The first gap of a non-separable three-dimensional optical lattice, without searching the zone

An atom in the infinite continuum has H = −(∂x² + ∂y² + 1.5∂z²) + V, of period 2π in each coordinate, with

V = −1.5 C₁ − C₂ − C₃ + 0.4 C₄ + 0.1 C₅ − 0.3 C₆
C₁ = cos x
C₂ = cos y
C₃ = cos z
C₄ = cos x cos y
C₅ = cos y cos z
C₆ = cos x cos 2y

All quantities are dimensionless, and Eₙ(k) is the nth Bloch level. Bound Δ = min E₂(k) − max E₁(k).

Bounds are rounded outwards (lower ones down, upper ones up). Percentages and bounds on Δ come from the printed numbers.

First compare with separable potentials. For factors in [−1, 1], a product falls short of 1 by at most the sum of their shortfalls, and is at most the mean of their squares. Both bounds are exact at the origin:

−1 + cos x + cos y ≤ C₄ ≤ 1/2 + (1/4) cos 2x + (1/4) cos 2y
−1 + cos y + cos z ≤ C₅ ≤ 1/2 + (1/4) cos 2y + (1/4) cos 2z
−1 + cos x + cos 2y ≤ C₆ ≤ 1/2 + (1/4) cos 2x + (1/4) cos 4y
V ≥ V₋ = −0.65 − 1.1 cos x − 0.075 cos 2x − 0.5 cos y − 0.075 cos 4y − 0.9 cos z
V ≤ V₊ = 0.55 − 1.8 cos x + 0.1 cos 2x − cos y − 0.175 cos 2y − cos z + 0.025 cos 2z

Their bands are sums of one-dimensional bands, whose edges are periodic or antiperiodic levels. Leaving out the constants:

axis | V₋: band 1 starts above | V₋: band 2 starts above | V₊: band 1 ends below
x | −0.457 | 0.629 | −0.885
y | −0.114 | 0.464 | −0.387
z | −0.238 | 0.747 | −0.191

So E₁ ≤ 0.55 − 0.885 − 0.387 − 0.191 = −0.913 and, exciting along y, E₂ ≥ −0.65 − 0.457 + 0.464 − 0.238 = −0.881. That proves Δ ≥ 0.032.

Next put walls at x, y, z = ±π. Every Bloch state is allowed by free (Neumann) walls, and every state within hard (Dirichlet) walls obeys any Bloch condition. So at all k, E₂ is at least the second free level N₂, and E₁ at most the first hard level D₁. The box's states separate by parity. Term by term V ≥ −(1.5×1 + 1×1 + 1×1 + 0.4×1 + 0.1×1 + 0.3×1) = −4.3, and subdividing the cell proves V ≥ v = −3.31.

The factor cosⁿ(x/2) vanishes on the walls, and has ⟨−∂x²⟩ = n²/(8n − 4) and ⟨cos hx⟩ = n!²/[(n − h)!(n + h)!]. The product with n = 2, 2 and 2 has kinetic energy 1/3 + 1/3 + 1/2, and ⟨C₁⟩ = 2/3, ⟨C₂⟩ = 2/3, ⟨C₃⟩ = 2/3, ⟨C₄⟩ = 4/9, ⟨C₅⟩ = 4/9 and ⟨C₆⟩ = 1/9. So D₁ ≤ −0.977, which with the bound from V₋ gives Δ ≥ 0.096.

N₂ is the least of the second all-even free level and the other parities' lowest ones.

In large bases of sines and cosines, Ritz's method and a Schur complement, with V ≥ −3.31 on the omitted functions, give:

walls | first function | its energy | lowest level | second level
free | 1 | 0 | [−1.221, −1.220] | [0.071, 0.072]
free | sin(z/2) | 0.875 | [−0.202, −0.201] | –
free | sin(y/2) | 0.75 | [−0.45044, −0.45043] | –
free | sin(x/2) | 1 | [−0.010, −0.009] | –
free | sin(y/2) sin(z/2) | 1.65 | [0.640, 0.641] | –
free | sin(x/2) sin(z/2) | 1.875 | [1.006, 1.007] | –
free | sin(x/2) sin(y/2) | 1.85 | [0.918, 0.919] | –
free | sin(x/2) sin(y/2) sin(z/2) | 2.75 | [1.996, 1.997] | –
hard | cos(x/2) cos(y/2) cos(z/2) | −0.75 | [−1.05086, −1.05085] | –

So N₂ ≥ −0.45044, from the sin(y/2) level, D₁ ≤ −1.05085, and Δ ≥ 0.60041. Conversely, E₂ ≤ −0.45043 at k = (0, 1/2, 0) and E₁ ≥ −1.05086 at (1/2, 1/2, 1/2), so Δ ≤ 0.60043. Reflected in the walls, a box's states are Bloch states, and here the walls lose nothing within the precision. Smaller bases, with at least one function for each level, fall short of that upper bound on Δ as follows.

kinetic energy up to | free functions | N₂ ≥ | D₁ ≤ | Δ ≥ | relative shortfall | time
1 | 10 | −2.61 | −0.74 | −1.87 | 411% | 38 ms
2.5 | 28 | −1.43 | −0.74 | −0.69 | 215% | 0.1 s
5 | 65 | −0.470 | −1.035 | 0.565 | 5.9% | 38 ms
10 | 158 | −0.45066 | −1.05068 | 0.60002 | 0.068% | 44 ms
20 | 400 | −0.45044 | −1.05085 | 0.60041 | 0.0033% | 84 ms

Moving one pair of walls to 0 and 2π gives N₂ ≥ −1.204 and D₁ ≤ 0.125 for x; N₂ ≥ −1.169 and D₁ ≤ −0.352 for y; N₂ ≥ −1.123 and D₁ ≤ −0.139 for z. Each of these fails to separate the bands.